Bosons with frustrated hopping on the star lattice at fixed chemical potential: moment bootstrap

Each site of the infinite star lattice (the 3.12.12 tiling, whose triangles are joined by link bonds) holds any number of bosons, n = b†b. A site has 2 triangle bonds and 1 link bond.
H = Σ_triangle (b_i†b_j + h.c.) + ¼ Σ_link (b_i†b_j + h.c.) + 5 Σ n_i(n_i − 1) − 4 Σ n_i.
Bound e, the lowest energy per site over all particle numbers.

Bounds and proved ranges are rounded outwards (lower ends down, upper ends up). Gaps come from the rounded bounds.

For a first lower bound, dropping (b_i + b_j)†(b_i + b_j) ≥ 0 from every bond leaves 5n(n − 1) − (25/4)n on each site. For n = 0, 1, 2, … this convex function starts 0, −25/4, −5/2, 45/4, so e ≥ −25/4.

Trial states give the upper bounds −4 from mean-field theory, which has n = 1; −4.2923 from a product of clusters of 3 sites.

The bootstrap works with the moments of a large periodic lattice's ground state, which stays a ground state when averaged over the space group, complex conjugation and the global phase. Let 1 be a neighbour of site 0 across a triangle bond and 2 be a neighbour across a link bond, and average over the choices. Then
e = −4⟨n⟩ + 5⟨b†²b²⟩ + 2⟨b₀†b₁⟩ + ¼⟨b₀†b₂⟩.
Minimizing this under constraints that the ground state obeys gives a lower bound. For any operators O, the matrix ⟨O†O′⟩ is positive (positivity), and ⟨[H, O]⟩ = 0 (stationarity). As no O can lower the energy, the matrix G(O, O′) = ½⟨O†[H, O′] + O′†[H, O]⟩ is positive too (stability). For example,
G(b, b) = 4⟨n⟩ − 10⟨b†²b²⟩ − 2⟨b₀†b₁⟩ − ¼⟨b₀†b₂⟩
G(b†, b†) = −4 + 16⟨n⟩ + 10⟨b†²b²⟩ + 2⟨b₀†b₁⟩ + ¼⟨b₀†b₂⟩
G(n, n) = −2⟨b₀†b₁⟩ − ¼⟨b₀†b₂⟩
G(b², b²) = −2⟨b†²b²⟩ − 20⟨b†³b³⟩ − 4⟨b₀†²b₀b₁⟩ − ½⟨b₀†²b₀b₂⟩
G(b†b², b†b²) = −6⟨b†²b²⟩ − 26⟨b†³b³⟩ − 10⟨b†⁴b⁴⟩ − 4⟨b₀†²b₀b₁⟩ − ½⟨b₀†²b₀b₂⟩ − 2⟨b₀†³b₀²b₁⟩ − ¼⟨b₀†³b₀²b₂⟩
G(b†², b†²) = 4 + 128⟨n⟩ + 122⟨b†²b²⟩ + 20⟨b†³b³⟩ + 8⟨b₀†b₁⟩ + ⟨b₀†b₂⟩ + 4⟨b₀†²b₀b₁⟩ + ½⟨b₀†²b₀b₂⟩
G(b, b†b²) = −6⟨b†²b²⟩ − 10⟨b†³b³⟩ − 2⟨b₀†²b₀b₁⟩ − ¼⟨b₀†²b₀b₂⟩

The first rung is positivity for the operators 1, b₀², b₀³, and b, b† and n on site 0 and its 3 neighbours. Later rungs add stationarity and stability, which grow with the moments in use, and these groups of operators with their adjoints (not counting any that the first rung has):
hops (6 operators): b_i†b_j, n_j on bonds at site 0
far (36 operators): b within four steps
two-step (14 operators): b_i†b_k for two-step paths that contain site 0, other than the hops
cubics (32 operators): b_i, n_i b_i, n_i b_j, b_i†b_j² on the hops' bonds
pairs (13 operators): b_i², b_i b_j there
quartics (19 operators): b_i†²b_i², b_i†²b_i b_j, n_i n_j there
integers: ⟨O†(n₀ − m)(n₀ − m − 1)O′⟩ is positive, for m = 0…3 and O of degree 2 or less
Each dual certificate is checked in interval arithmetic. Its residual is controlled by a priori bounds ⟨b†ᵏbᵏ⟩ ≤ 1.7, 1.1, 0.37, 0.22, … for k = 1, 2, …, which follow from G(bᵏ, bᵏ) ≥ 0.

Each row keeps the earlier constraints. Where there was a choice, the first column shows the gap that each candidate would leave, and the best was taken. Gaps to −4.2923 are relative to the size of the best trial state's hopping energy, which is 0.497.
gap if added | added | moments | largest matrix | e ≥ | gap | seconds (other candidates excluded)
– | first rung | 9 | 5 | −5.2532 | 193% | 0.03
– | stationarity and stability | 16 | 5 | −5.2532 | 193% | 0.03
hops 32%, far 193%, two-step 115%, cubics 30%, pairs 193%, quartics 193%, integers 193% | cubics | 65 | 20 | −4.4412 | 30% | 0.05
hops 14%, far 27%, two-step 22%, pairs 28%, quartics 13%, integers 11% | integers | 97 | 20 | −4.3471 | 11% | 0.1
hops 9.1%, far 6.9%, two-step 10%, pairs 11%, quartics 11% | far | 263 | 38 | −4.3265 | 6.9% | 0.3
hops 5.5%, two-step 6.4%, pairs 6.2%, quartics 6.4% | hops | 283 | 38 | −4.3195 | 5.5% | 0.6
two-step 5.2%, pairs 5.4%, quartics 4.2% | quartics | 771 | 38 | −4.3134 | 4.2% | 2
two-step 3.1%, pairs 4.2% | two-step | 777 | 44 | −4.3078 | 3.1% | 2
– | pairs | 777 | 44 | −4.3077 | 3.1% | 2
The last rung has 129 stationarity equations. Its gap is 16% without stability, 5.2%* without quartics, 4.9% without hops, 4.2% without two-step, 3.7% without cubics, 3.6% without far, 3.2% without integers, 3.2% without stationarity and still 3.1% without pairs. An asterisk means that the solver stalled short of the optimum, and the entry is the best that was certified with those constraints or some of them.

Some optimal moments of the first and last rungs follow. They are uncertified, and quantities at an optimum use their unrounded values. Extremizing a moment on the last rung, with the energy held below the best trial state's, proves a range for it. A dash marks a first-rung moment that isn't in e.
moment | first rung | last rung | proved range
⟨n⟩ | 1.025 | 1.000 | 0.991 to 1.002
⟨b†²b²⟩ | 0.0256 | 0.0452 | 0.0411 to 0.0487
⟨b₀†b₁⟩ | −0.512 | −0.251 | −0.255 to −0.244
⟨b₀†b₂⟩ | −1.02 | −0.12 | −0.18 to −0.05
⟨n₀n₁⟩ | – | 0.980 | 0.962 to 0.984
⟨b†³b³⟩ | – | 0.00082 | 0.00048 to 0.00121
At the last optimum, G(b, b†b²)² ≤ G(b, b) G(b†b², b†b²) reads 0.0169² ≤ 4.08 × 0.240. The bounds leave open whether the density is exactly 1. Maximizing e under the same constraints, with no trial state, gives e ≤ −4.1704. In all, −4.3077 ≤ e ≤ −4.2923. Fitted to the last rung's moments, the operator A ≈ b₀ + 1.74n₀b₀ + 0.97 Σ_triangle b_j + 0.3 Σ_link b_j − 0.11n₀ Σ_triangle b_j − 0.25n₀ Σ_link b_j + 2.33 Σ_triangle n_j b_j − 0.031 Σ_link n_j b_j has ⟨A†A⟩ = 0.031 before rounding, against 1.0 for its first term alone, so its square is a nearly tight constraint.

With stationarity, stability, cubics, integers and far added, at other chemical potentials:
coefficient of Σ n | e ≥ | trial state's e | ⟨n⟩
−3/2 | −1.826 | −1.792 | 0.933 to 1.010
−13/2 | −6.841 | −6.792 | 0.993 to 1.065
−9 | −9.94 | −9.50 | 1.08 to 1.78